Bounds from closed walks for the attractive Hubbard model on a chain with four-rings and five sites per cell at n = 1

Spin-½ electrons move on an infinite one-dimensional lattice with sites A, B, C, D and E in each cell. Each cell's bonds, with the far end's cell offset in brackets, are of four types:
  α: A–B, A–E, with t = 1
  β: C–D, with t = 1
  γ: C–C(1), with t = 1
  δ: B–C, C–E, with t = 1.5
Coordination numbers are 2 for A, B and E, 5 for C, and 1 for D.

  H = −Σ_bonds t T_ij + Σ_sites U d_i,

with T_ij = Σ_σ (c†_iσ c_jσ + h.c.), n_i = n_i↑ + n_i↓ and d_i = n_i↑ n_i↓. Here U = −4. There is n = 1 electron per site, and e is the ground-state energy per site. What do closed walks prove about e and ⟨d⟩?

Bounds are rounded outwards (lower ones down, upper ones up). Gaps come from the printed bounds, as does the percentage after “at least”, which is rounded down.

The Langer–Mattis bound. The lattice is bipartite, so averaging over particle–hole conjugation makes every ⟨n_iσ⟩ = ½. Then b_iσ = (2n_i,−σ − 1)c_iσ has {b, b†} = 1 and ⟨{c, b†}⟩ = 0, so c and b obey Pauli's principle as two orbitals would. Since d = (c†b + b†c)/4 + n_σ/2, H is quadratic in them apart from U/4 per site, and a level ε of the hopping matrix gives the block [[ε, −0.5], [−0.5, 0]] for each spin. Filling the negative levels gives
  e ≥ −1 − avg √(ε² + 1),
where avg is the mean over that matrix's spectrum. The Fermi sea in a staggered potential ±Δ, averaged over its sign, has ⟨d_i⟩ = ¼ + m_i², m_i being its staggered shift of ⟨n_i↑⟩. With |U|m² ≥ 2Δm − Δ²/|U|,
  e ≤ −1 + Δ²/4 − avg √(ε² + Δ²).

At wave number k the levels solve ε⁵ + (2 cos k)ε⁴ − 7.5ε³ − (4 cos k)ε² + 2ε = 0. Let w count the walks of j steps to each site, weighted by the product of their t. Then Σw², averaged over the start, is M_2j = avg ε^2j.
  From A, by j:
    1: 1 on B, E. Σw² = 2.
    2: 3 on C; 2 on A. Σw² = 13.
    3: 6.5 on B, E; 3 on C(−1), D, C(1). Σw² = 111.5.
    4: 28.5 on C; 13 on A; 4.5 on B(−1), E(−1), B(1), E(1); 3 on C(−2), D(−1), D(1), C(2). Σw² = 1098.25.
    5: 55.75 on B, E; 48 on C(−1), C(1); 28.5 on D; 9 on A(−1), A(1); 4.5 on B(−2), E(−2), B(2), E(2); 3 on C(−3), D(−2), D(2), C(3). Σw² = 11915.375.
  From B (and likewise E), by j:
    1: 1.5 on C; 1 on A. Σw² = 3.25.
    2: 3.25 on B, E; 1.5 on C(−1), D, C(1). Σw² = 27.875.
    3: 14.25 on C; 6.5 on A; 2.25 on B(−1), E(−1), B(1), E(1); 1.5 on C(−2), D(−1), D(1), C(2). Σw² = 274.5625.
    4: 27.875 on B, E; 24 on C(−1), C(1); 14.25 on D; 4.5 on A(−1), A(1); 2.25 on B(−2), E(−2), B(2), E(2); 1.5 on C(−3), D(−2), D(2), C(3). Σw² ≈ 2978.8.
  From C, by j:
    1: 1.5 on B, E; 1 on C(−1), D, C(1). Σw² = 7.5.
    2: 7.5 on C; 3 on A; 1.5 on B(−1), E(−1), B(1), E(1); 1 on C(−2), D(−1), D(1), C(2). Σw² = 78.25.
    3: 14.25 on B, E; 14 on C(−1), C(1); 7.5 on D; 3 on A(−1), A(1); 1.5 on B(−2), E(−2), B(2), E(2); 1 on C(−3), D(−2), D(2), C(3). Σw² = 885.375.
    4: 78.25 on C; 28.5 on A; 24 on B(−1), E(−1), B(1), E(1); 20.5 on C(−2), C(2); 14 on D(−1), D(1); 3 on A(−2), A(2); 1.5 on B(−3), E(−3), B(3), E(3); 1 on C(−4), D(−3), D(3), C(4). Σw² ≈ 10503.
  From D, by j:
    1: 1 on C. Σw² = 1.
    2: 1.5 on B, E; 1 on C(−1), D, C(1). Σw² = 7.5.
    3: 7.5 on C; 3 on A; 1.5 on B(−1), E(−1), B(1), E(1); 1 on C(−2), D(−1), D(1), C(2). Σw² = 78.25.
    4: 14.25 on B, E; 14 on C(−1), C(1); 7.5 on D; 3 on A(−1), A(1); 1.5 on B(−2), E(−2), B(2), E(2); 1 on C(−3), D(−2), D(2), C(3). Σw² = 885.375.
Carried on to j = 6, this gives M_2 = (2 + 2 × 3.25 + 7.5 + 1)/5 = 3.4, M_4 = (13 + 2 × 27.875 + 78.25 + 7.5)/5 = 30.9, M_6 = (111.5 + 2 × 274.5625 + 885.375 + 78.25)/5 = 324.85, M_8 = 3688.825, M_10 ≈ 43951 and M_12 ≈ 539790. Numbers marked ≈ are rounded from exact fractions, which the later steps use.

In x = ε², the square root has negative even derivatives and positive odd ones. So Gauss's quadrature overestimates its mean, and Radau's, with an extra node at x = 0, underestimates it.
  One Gauss node, at M_2: e ≥ −1 − √(3.4 + 1) ≥ −3.0977.
  One Radau node, at M_4/M_2 = 309/34 with weight M_2²/M_4 = 578/1545, and Δ = 1.6: −1 + 0.64 − (967/1545) × 1.6 − (578/1545)√(309/34 + 2.56) gives e ≤ −2.6382.
More nodes are zeros of the orthogonal polynomials P_(j+1) = εP_j − a_j P_(j−1), with a_j = 3.4, 967/170, 37420/16439, ≈5.3654, ≈2.5059, ≈2.5745. An equation with ≈ has rounded coefficients, and the nodes solve the exact one. Each sum is of weight × square root, and its bound is certified from unrounded values.
  Gauss, to M_6: 1934x² − 21979x + 14968 = 0 at 0.72760 and 10.63693; 0.73031 × 1.31438 + 0.26969 × 3.41129 ≈ 1.87990, so e ≥ −2.8799.
  Radau, to M_8, Δ = 1.6: 14968x² − 250414x + 845717 = 0 at 4.69467 and 12.03529; 0.54016 × 1.60000 + 0.29076 × 2.69345 + 0.16908 × 3.82038 ≈ 2.29335, so e ≤ −2.6533.
  Gauss, to M_10: x³ − 19.236x² + 84.98x − 19.394 ≈ 0 at 0.24122, 6.36664 and 12.62795; 0.61571 × 1.11410 + 0.25575 × 2.71416 + 0.12854 × 3.69161 ≈ 1.85463, so e ≥ −2.8547.
  Radau, to M_12, Δ = 1.5: x³ − 21.81x² + 128.05x − 164.85 ≈ 0 at 1.78651, 7.19047 and 12.83328; 0.47661 × 1.50000 + 0.18621 × 2.00911 + 0.22325 × 3.07253 + 0.11393 × 3.88372 ≈ 2.21745, so e ≤ −2.6549.
Walks of 16 steps give −2.8529 ≤ e ≤ −2.6553, and of 24 or 32 steps give −2.8524 ≤ e ≤ −2.6553, in <0.1 s. By Radau's rule the lower formula is at most −2.8523.

Anderson's bound instead spreads one cell of H − μN over equivalent terms of an operator h on the sites A0 B0 C0 D0 E0 C1, numbered from 1, and takes its lowest level over all particle numbers. Sites are named by position, so B1 is site B of cell 1. The best weights, at μ = −2, round to
  h = −2(T_12 + T_15)/2 − T_34 − T_36 − 3(T_23 + T_35)/2 − 4 d_1 − 8(d_2 + d_5)/2 − 4.83 d_3 + 0.83 d_6 − 4 d_4 + 2 n_1 + 4(n_2 + n_5)/2 + 2.42 n_3 − 0.42 n_6 + 2 n_4.
With 0, 1, 2, … electrons the lowest levels are about 0.00, −1.13, −3.35, −3.67, −4.054, −4.054, −4.056, −4.056, −4.059, −3.67, −3.36, −1.12, 0.00. The proved minimum gives e ≥ [−4.0592 − 2 × 5]/5 ≥ −2.8119. A separate certificate, not shown, has less rounded coefficients, and its own minimum over all particle numbers gives −2.8113.
Below, U varies, and the best bounds' gap is relative to U/2 minus the upper bound.
U | Langer–Mattis | cluster | upper bound | gap
−1 | −1.6687 | −1.7175 | −1.6062 | 5.6%
−2 | −2.0389 | −2.0565 | −1.9156 | 13%
−4 | −2.8524 | −2.8113 | −2.6553 | 24%
−8 | −4.6155 | −4.5285 | −4.3916 | 35%
−16 | −8.3787 | −8.2951 | −8.2079 | 42%
The cluster is better at U = −4, −8 and −16. At large |U| the two formulas tend to U/2 − 6.8/|U| and U/2 − 3.4/|U|.

At U = −4, a matrix-product state of bond dimension 100 improves the upper bound to −2.7303, so at least 38% of the gap between the two 32-step bounds lies on the upper side. Thus −2.8113 ≤ e ≤ −2.7303. The lower bound comes from the separate certificate for the cluster. Since e is concave in U with slope ⟨d⟩, the chord to U = −1 gives ⟨d⟩ ≥ (−1.6687 + 2.7303)/3 ≥ 0.353, and that to U = −8 gives ⟨d⟩ ≤ (−2.7303 + 4.5285)/4 ≤ 0.450. Uncertified, the lower formula's slope is 0.422, and the best trial state has 0.407.